Order of two Bloch levels at M in a tetragonal lattice with space group P4/mcc

A particle in the infinite continuum has H = −∇² + V, with

V = −0.2 C₁ − 0.3 C₂ − 0.2 C₃
C₁ = cos x + cos y
C₂ = cos 2z
C₃ = sin 2x sin y cos z − sin x sin 2y cos z

The coordinates are the phases bᵢ·r of the cell's reciprocal basis, so ∇² = ∂x² + ∂y² + 0.25∂z², with energies in units of ħ²b₁²/2m. Reciprocal vectors G = (h, j, l) have integer entries, and |G|² = h² + j² + 0.25l².

At Bloch vector k = (1/2, 1/2, 0), sector A is even under (x, y, z) → (−y, −x, z + π) and (x, y, −z), and odd under (−x, y, z + π). Sector B is even under (−x, y, z + π), (−y, −x, z + π) and (x, y, −z). Bound their lowest levels, E_A and E_B, and Δ = E_B − E_A.

Bounds are rounded outwards (lower ones down, upper ones up). Percentages and bounds on Δ come from the printed numbers.

Term by term V ≥ −(0.2×2 + 0.3×1 + 0.2×2) = −1.1, and subdividing the cell proves V ≥ v = −0.701.

Sector A has symmetrized waves of kinetic energy 0.5, 1.5, 2.5, …, of which eleven are needed.

function | kinetic energy t | mean square
f₁ = sin(x/2) sin(y/2) | 0.5 | 1/4
f₂ = sin(x/2) sin(y/2) cos 2z | 1.5 | 1/8
f₃ = sin(3x/2) sin(y/2) + sin(x/2) sin(3y/2) | 2.5 | 1/2
f₄ = cos(3x/2) cos(y/2) cos z − cos(x/2) cos(3y/2) cos z | 2.75 | 1/4
f₅ = sin(3x/2) sin(y/2) cos 2z + sin(x/2) sin(3y/2) cos 2z | 3.5 | 1/4
f₆ = sin(x/2) sin(y/2) cos 4z | 4.5 | 1/8
f₇ = cos(3x/2) cos(y/2) cos 3z − cos(x/2) cos(3y/2) cos 3z | 4.75 | 1/4
f₈ = cos(5x/2) cos(y/2) cos z − cos(x/2) cos(5y/2) cos z | 6.75 | 1/4
f₉ = cos(5x/2) cos(3y/2) cos z − cos(3x/2) cos(5y/2) cos z | 8.75 | 1/4
f₁₀ = cos(5x/2) cos(y/2) cos 3z − cos(x/2) cos(5y/2) cos 3z | 8.75 | 1/4
f₁₁ = cos(5x/2) cos(3y/2) cos 3z − cos(3x/2) cos(5y/2) cos 3z | 10.75 | 1/4

C₁f₁ = −f₁ + (1/2) f₃
C₂f₁ = f₂
C₃f₁ = (1/4) f₄ − (1/4) f₈ + (1/4) f₉
Vf₁ = 0.2 f₁ − 0.3 f₂ − 0.1 f₃ − 0.05 f₄ + 0.05 f₈ − 0.05 f₉
C₁f₂ = −f₂ + (1/2) f₅
C₂f₂ = (1/2) f₁ + (1/2) f₆
C₃f₂ = (1/8) f₄ + (1/8) f₇ − (1/8) f₈ + (1/8) f₉ − (1/8) f₁₀ + (1/8) f₁₁
Vf₂ = −0.15 f₁ + 0.2 f₂ − 0.025 f₄ − 0.1 f₅ − 0.15 f₆ − 0.025 f₇ + 0.025 f₈ − 0.025 f₉ + 0.025 f₁₀ − 0.025 f₁₁

So f₁ has energy θ = 0.5 + 0.2 = 0.7, and squared couplings (after normalization) w₂ = 0.3²/2 = 0.045, w₃ = 0.1²×2 = 0.02, w₄ = 0.05² = 0.0025, w₈ = 0.05² = 0.0025 and w₉ = 0.05² = 0.0025. Orthogonal to f₁ and f₂, H ≥ t + v ≥ 2.5 − 0.701 = 1.799. So E = 0.636 is a lower bound if the Schur complement of H − E on f₁ and f₂ is nonnegative. Each other function lowers that by at most the product of its couplings over t + v − E, which leaves 1/4 × [[a, b], [b, c]], with
a = 0.064 − 0.02/1.163 − 0.0025/1.413 − 0.0025/5.413 − 0.0025/7.413 ≥ 0.0442
c = 0.532 − 0.000625/1.413 − 0.01/2.163 − 0.01125/3.163 − 0.000625/3.413 − 0.000625/5.413 − 0.00125/7.413 − 0.000625/9.413 ≥ 0.5228
|b| = |−0.15 − 0.00125/1.413 − 0.00125/5.413 − 0.00125/7.413| ≤ 0.1513
As a > 0 and ac ≥ b², E_A ≥ 0.636. From above, f₁ + u f₂ has energy (0.7 − 0.3 u + 0.85 u²)/(1 + 0.5 u²), and u = 0.29 gives E_A ≤ 0.657.

Sector B starts at t = 0.5, 1.5, 2.5, …, of which eleven are needed.

function | t | mean square
g₁ = cos(x/2) cos(y/2) | 0.5 | 1/4
g₂ = cos(x/2) cos(y/2) cos 2z | 1.5 | 1/8
g₃ = cos(3x/2) cos(y/2) + cos(x/2) cos(3y/2) | 2.5 | 1/2
g₄ = sin(3x/2) sin(y/2) cos z − sin(x/2) sin(3y/2) cos z | 2.75 | 1/4
g₅ = cos(3x/2) cos(y/2) cos 2z + cos(x/2) cos(3y/2) cos 2z | 3.5 | 1/4
g₆ = cos(x/2) cos(y/2) cos 4z | 4.5 | 1/8
g₇ = sin(3x/2) sin(y/2) cos 3z − sin(x/2) sin(3y/2) cos 3z | 4.75 | 1/4
g₈ = sin(5x/2) sin(y/2) cos z − sin(x/2) sin(5y/2) cos z | 6.75 | 1/4
g₉ = sin(5x/2) sin(3y/2) cos z − sin(3x/2) sin(5y/2) cos z | 8.75 | 1/4
g₁₀ = sin(5x/2) sin(y/2) cos 3z − sin(x/2) sin(5y/2) cos 3z | 8.75 | 1/4
g₁₁ = sin(5x/2) sin(3y/2) cos 3z − sin(3x/2) sin(5y/2) cos 3z | 10.75 | 1/4

C₁g₁ = g₁ + (1/2) g₃
C₂g₁ = g₂
C₃g₁ = (1/4) g₄ + (1/4) g₈ + (1/4) g₉
Vg₁ = −0.2 g₁ − 0.3 g₂ − 0.1 g₃ − 0.05 g₄ − 0.05 g₈ − 0.05 g₉
C₁g₂ = g₂ + (1/2) g₅
C₂g₂ = (1/2) g₁ + (1/2) g₆
C₃g₂ = (1/8) g₄ + (1/8) g₇ + (1/8) g₈ + (1/8) g₉ + (1/8) g₁₀ + (1/8) g₁₁
Vg₂ = −0.15 g₁ − 0.2 g₂ − 0.025 g₄ − 0.1 g₅ − 0.15 g₆ − 0.025 g₇ − 0.025 g₈ − 0.025 g₉ − 0.025 g₁₀ − 0.025 g₁₁

Here θ = 0.5 − 0.2 = 0.3, and w₂ = 0.3²/2 = 0.045, w₃ = 0.1²×2 = 0.02, w₄ = 0.05² = 0.0025, w₈ = 0.05² = 0.0025 and w₉ = 0.05² = 0.0025. Keeping g₁ and g₂, with E = 0.2412 below 2.5 − 0.701:
a = 0.0588 − 0.02/1.5578 − 0.0025/1.8078 − 0.0025/5.8078 − 0.0025/7.8078 ≥ 0.04382
c = 0.5294 − 0.000625/1.8078 − 0.01/2.5578 − 0.01125/3.5578 − 0.000625/3.8078 − 0.000625/5.8078 − 0.00125/7.8078 − 0.000625/9.8078 ≥ 0.52148
|b| = |−0.15 − 0.00125/1.8078 − 0.00125/5.8078 − 0.00125/7.8078| ≤ 0.15107
As a > 0 and ac ≥ b², E_B ≥ 0.2412. From above, g₁ + u g₂ has energy (0.3 − 0.3 u + 0.65 u²)/(1 + 0.5 u²), and u = 0.29 gives E_B ≤ 0.2569.

So far −0.4158 ≤ Δ ≤ −0.3791, which already puts B lower. Now let P project on a sector's n functions of least kinetic energy, listed above or not. Ritz's upper bound ignores the rest. Schur's lower bound keeps the couplings to them, but lowers V to −0.701 among them. Aronszajn's lowers W = V + 0.701 ≥ 0 to WP(PWP)⁻¹PW, and also bounds the second level, which Temple's inequality needs.

sector | n | Ritz (upper) | Schur | Aronszajn | Temple | (upper − best lower)/splitting | time
A | 1 | 0.70 | 0.52 | 0.54 | 0.44 | 40% | 5 ms
A | 3 | 0.6471 | 0.6420 | 0.6422 | 0.6343 | 1.2% | 5 ms
A | 7 | 0.6441 | 0.6429 | 0.6429 | 0.6376 | 0.30% | 4 ms
A | 18 | 0.643069 | 0.643056 | 0.643056 | 0.642954 | 0.0033% | 6 ms
A | 41 | 0.64305698 | 0.64305689 | 0.64305689 | 0.64305549 | 2.3×10⁻⁵% | 10 ms
B | 1 | 0.300 | 0.209 | 0.221 | 0.187 | 20% | 5 ms
B | 3 | 0.2480 | 0.2446 | 0.2447 | 0.2374 | 0.83% | 5 ms
B | 7 | 0.24610 | 0.24514 | 0.24515 | 0.24036 | 0.24% | 5 ms
B | 18 | 0.2452270 | 0.2452178 | 0.2452179 | 0.2451386 | 0.0023% | 7 ms
B | 41 | 0.24521849 | 0.24521841 | 0.24521841 | 0.24521731 | 2.0×10⁻⁵% | 10 ms

Hence −0.39783857 ≤ Δ ≤ −0.39783840, and B is lower. Among all the levels at this k (uncertified), E_A is band 7 and E_B is band 1.

First-order perturbation theory gives Δ = −0.4. Second order gives 0.7 − 0.045/1 − 0.02/2 − 0.0025/2.25 − 0.0025/6.25 − 0.0025/8.25 ≈ 0.643186 for A, which is provably too high, by about 0.032% of |Δ|. For B it gives 0.3 − 0.045/1 − 0.02/2 − 0.0025/2.25 − 0.0025/6.25 − 0.0025/8.25 ≈ 0.243186, which is provably too low, by about 0.51% of |Δ|.

Against E_B ≈ 0.2452184, at n = 7 the Ritz value, 0.2460930, is 0.0008746 too high and the Schur bound, 0.2451499, is 0.0000685 too low. The omitted part of the state has mean kinetic energy 7.4 and mean potential −0.21 (uncertified), where the bound assumes −0.701. Giving every omitted function the least of their kinetic energies, 4.75, makes the Schur bound 0.2444648, which multiplies its error by 11. Using the floor −1.1 instead makes the Schur bound 0.2450866, which multiplies its error by 1.9.